Certifying the spin gap of an acyclic C₁₄H₁₆ dianion in the Hubbard model

The neutral parent is C₁₄H₁₆, with the SMILES [CH2]C=C(C=C)C=C(C=CC=C)C([CH2])=C. Its 14 carbons, numbered in that order, have one π orbital each, and the 13 bonds are 1–2–3–4–5, 6–7–8–9–10–11, 12–13, 3–6, 7–12 and 12–14. The Hamiltonian is H = −t Σ hᵢⱼ + U Σ nᵢ↑nᵢ↓, where hᵢⱼ = Σσ (c†ᵢσ cⱼσ + h.c.) hops along a bond. Here t = 1 and U = 1.5, so energies are in units of t.

For 16 π electrons in this finite lattice model, E(M) is the lowest energy with Sᶻ = M, that is, with total spin at least M. Is the ground state a singlet, and by what margin?

Bounds are rounded outwards (lower ones down, upper ones up). Gaps and percentages come from the rounded numbers.

The Hückel levels are ±2.201, ±1.837, ±1.568, ±1 (twice), ±0.569 and 0 (twice), so 16 free electrons close a shell below a gap of 0.569.

Free electrons have −16.35 at M = 0 and −15.78 at M = 1. With the interaction, matrix-product states of bond dimension 200 give E(0) ≤ −9.933 and E(1) ≤ −9.654.

The trial states suggest Δ = E(1) − E(0) ≈ 0.279, but a positive lower bound on Δ needs a lower bound on E(1) above −9.933. We minimize ⟨H⟩ over moments for which ⟨A†B⟩ is a positive semidefinite matrix, and verify the dual solution in interval arithmetic. The sector enters as ⟨A†Z⟩ = 0 for Z = Σnᵢ − 16 and, for M = 1, the total Sᶻ − 1. Moments are averaged over the four permutations of the atoms that preserve H. Rung 0 draws A and B from 1, cᵢσ, nᵢ, nᵢ↑nᵢ↓, cᵢ↑cᵢ↓ and the spins Sᵢ, and each later rung adds a family, all together with adjoints, spin-rotated images and i ↔ j.

rung | added | moments | seconds | E(0) ≥ | E(1) ≥ | Δ ≥ | Δ ≤
0 | – | 432 and 791 | 0.8 | −13.349 | −12.781 | −2.848 | 3.695
1 | nᵢ↓cᵢ↑ on the 14 atoms | 606 and 1139 | 1.5 | −10.403 | −10.150 | −0.217 | 0.749
2 | Sᶻᵢcⱼ↑ + S⁻ᵢcⱼ↓ on the 13 bonds | 1169 and 2297 | 8.7 | −10.121 | −9.880 | 0.053 | 0.467
3 | Sᶻᵢcₖ↑ + S⁻ᵢcₖ↓ on the 15 pairs i, k two bonds apart | 2161 and 4458 | 51 | −10.035 | −9.803 | 0.130 | 0.381

Rung 2 is the first to prove Δ > 0, and the last bracket is 90% as wide as the expected gap. So the ground state is a singlet, and these bounds put every other spin at least 0.130 higher. The differences of each rung's two lower bounds, 0.253, 0.241 and 0.232 from rung 1 on, are only estimates. At rung 1, a rotation-invariant mixture with only ⟨S²⟩ ≥ 2 has 606 moments and gives E(1) ≥ −10.403, a loss of 0.253.

Some uncertified moments at rung 3, beside the symmetry-averaged trial states', are:

moment | M = 0, optimum | M = 0, trial | M = 1, optimum | M = 1, trial
⟨Sᶻ₁⟩ | 0.000 | 0.000 | 0.072 | 0.051
⟨Sᶻ₂⟩ | 0.000 | 0.000 | 0.010 | 0.005
⟨Sᶻ₃⟩ | 0.000 | 0.000 | 0.024 | 0.012
⟨Sᶻ₆⟩ | 0.000 | 0.000 | 0.113 | 0.126
⟨Sᶻ₇⟩ | 0.000 | 0.000 | 0.011 | −0.010
⟨Sᶻ₈⟩ | 0.000 | 0.000 | 0.076 | 0.081
⟨Sᶻ₉⟩ | 0.000 | 0.000 | 0.054 | 0.040
⟨Sᶻ₁₀⟩ | 0.000 | 0.000 | 0.011 | 0.008
⟨h₁₂⟩ | 1.603 | 1.637 | 1.523 | 1.554
⟨h₂₃⟩ | 0.940 | 0.909 | 0.989 | 0.974
⟨h₃₆⟩ | 1.146 | 1.184 | 1.030 | 1.018
⟨h₆₇⟩ | 1.177 | 1.198 | 1.109 | 1.116
⟨h₇₈⟩ | 1.079 | 1.067 | 1.071 | 1.083
⟨h₇,₁₂⟩ | 0.730 | 0.716 | 0.801 | 0.779
⟨h₈₉⟩ | 1.337 | 1.385 | 1.207 | 1.205
⟨h₉,₁₀⟩ | 1.050 | 0.997 | 1.130 | 1.116